Is there a gap in a weighted Motzkin chain?

Each site of an infinite chain has the states |0⟩, |u⟩, |d⟩, and H = Σhᵢ, where hᵢ acts on 2 consecutive sites as P₁ + P₂ + P₃ + P₄, with orthogonal projectors on
P₁: |0u⟩ − |u0⟩
P₂: |d0⟩ − 4|0d⟩
P₃: |00⟩ − 4|ud⟩
P₄: |du⟩
Bound Δ, the infimum of the positive spectrum over all finite defects and domain walls between zero-energy states.

Lower bounds on the levels εₘ are rounded down.

The moves conserve the count N(u) − N(d). Up to period 3, the repeating patterns on which no term acts are u and d.

On 3 sites, h₁+h₂ splits the strings on which it acts into connected classes:
000 0ud u0d ud0: [[4,−8,0,−8], [−8,49,−17,0], [0,−17,49,−8], [−8,0,−8,34]]/34, characteristic polynomial 4913x⁴ − 19652x³ + 24565x² − 9826x + 72, eigenvalues 0.00747, 0.878, 1.12, 1.99
00u 0u0 u00 uud udu: [[19,−17,0,0,−8], [−17,34,−17,0,0], [0,−17,19,−8,0], [0,0,−8,32,0], [−8,0,0,0,66]]/34, characteristic polynomial (x − 1)(1156x⁴ − 4624x³ + 5491x² − 1734x + 16), eigenvalues 0.00951, 0.481, 1, 1.52, …
00d 0d0 udd d00 dud: [[17,−4,−4,0,0], [−4,17,0,−4,0], [−4,0,16,0,0], [0,−4,0,2,−4], [0,0,0,−4,33]]/17, eigenvalues 0.0280, 0.668, 1, 1.33, …
0uu u0u uu0: [[1,−1,0], [−1,2,−1], [0,−1,1]]/2, eigenvalues 0, 1/2, 3/2
0du d0u du0: [[66,−8,0], [−8,19,−17], [0,−17,51]]/34, characteristic polynomial (x − 2)(17x² − 34x + 9), eigenvalues (17 − 2√34)/17, (17 + 2√34)/17, 2
0dd d0d dd0: [[16,−4,0], [−4,17,−4], [0,−4,1]]/17, eigenvalues 0, 13/17, 21/17
duu (and 1 more with this spectrum): 1

Lower bounds. Let εₘ be the least nonzero level of m consecutive terms with open ends. Terms more than 1 apart commute, so their products are ≥ 0, and ‖h‖ ≤ 1. Squaring the block and adding its translates, as Knabe did, then gives Δ ≥ (mεₘ − 1)/(m − 1), which no length below makes positive. A semidefinite program also looks for a γ for which H² − γH splits into positive m-term pieces and positive distant products, so Δ ≥ γ.
m | largest matrix | εₘ ≥ | in the class of | unknowns in the program | γ | seconds
2 | 5 | 0.00746 | 000 | 4 | fails (≈ −0.96) | 0.02
3 | 12 | 0.00962 | 00uu | 54 | fails (≈ −0.034) | 0.04
4 | 30 | 0.00868 | 00uuu | 371 | none | 0.1
5 | 76 | 0.00770 | 00uuuu | – | not run | 0.06
6 | 196 | 0.00685 | 00uuuuu | – | not run | 0.2

Upper bounds. H maps a finite defect in such patterns only to other shapes and positions of it, and any positive level among these is at least Δ (z is the Bloch phase per step, tried at ±1). A search of hundreds of defects for low levels gave these examples:
- …ddd uuu… cannot move. On it H = 1.
- …ddd 0 ddd… only hops, in steps of 1. On it 17H = 17 − 4z − 4z⁻¹. At z = 1 this is 9/17.
- …uuu 0 uuu… only hops, in steps of 1. On it 2H = 2 − z − z⁻¹. Its rank is 0 at z = 1 but 1 at z = −1. So a band rises continuously from zero, as about 0.50 times the squared change in wave number.

Hence Δ = 0, and no block of any length could give a positive bound.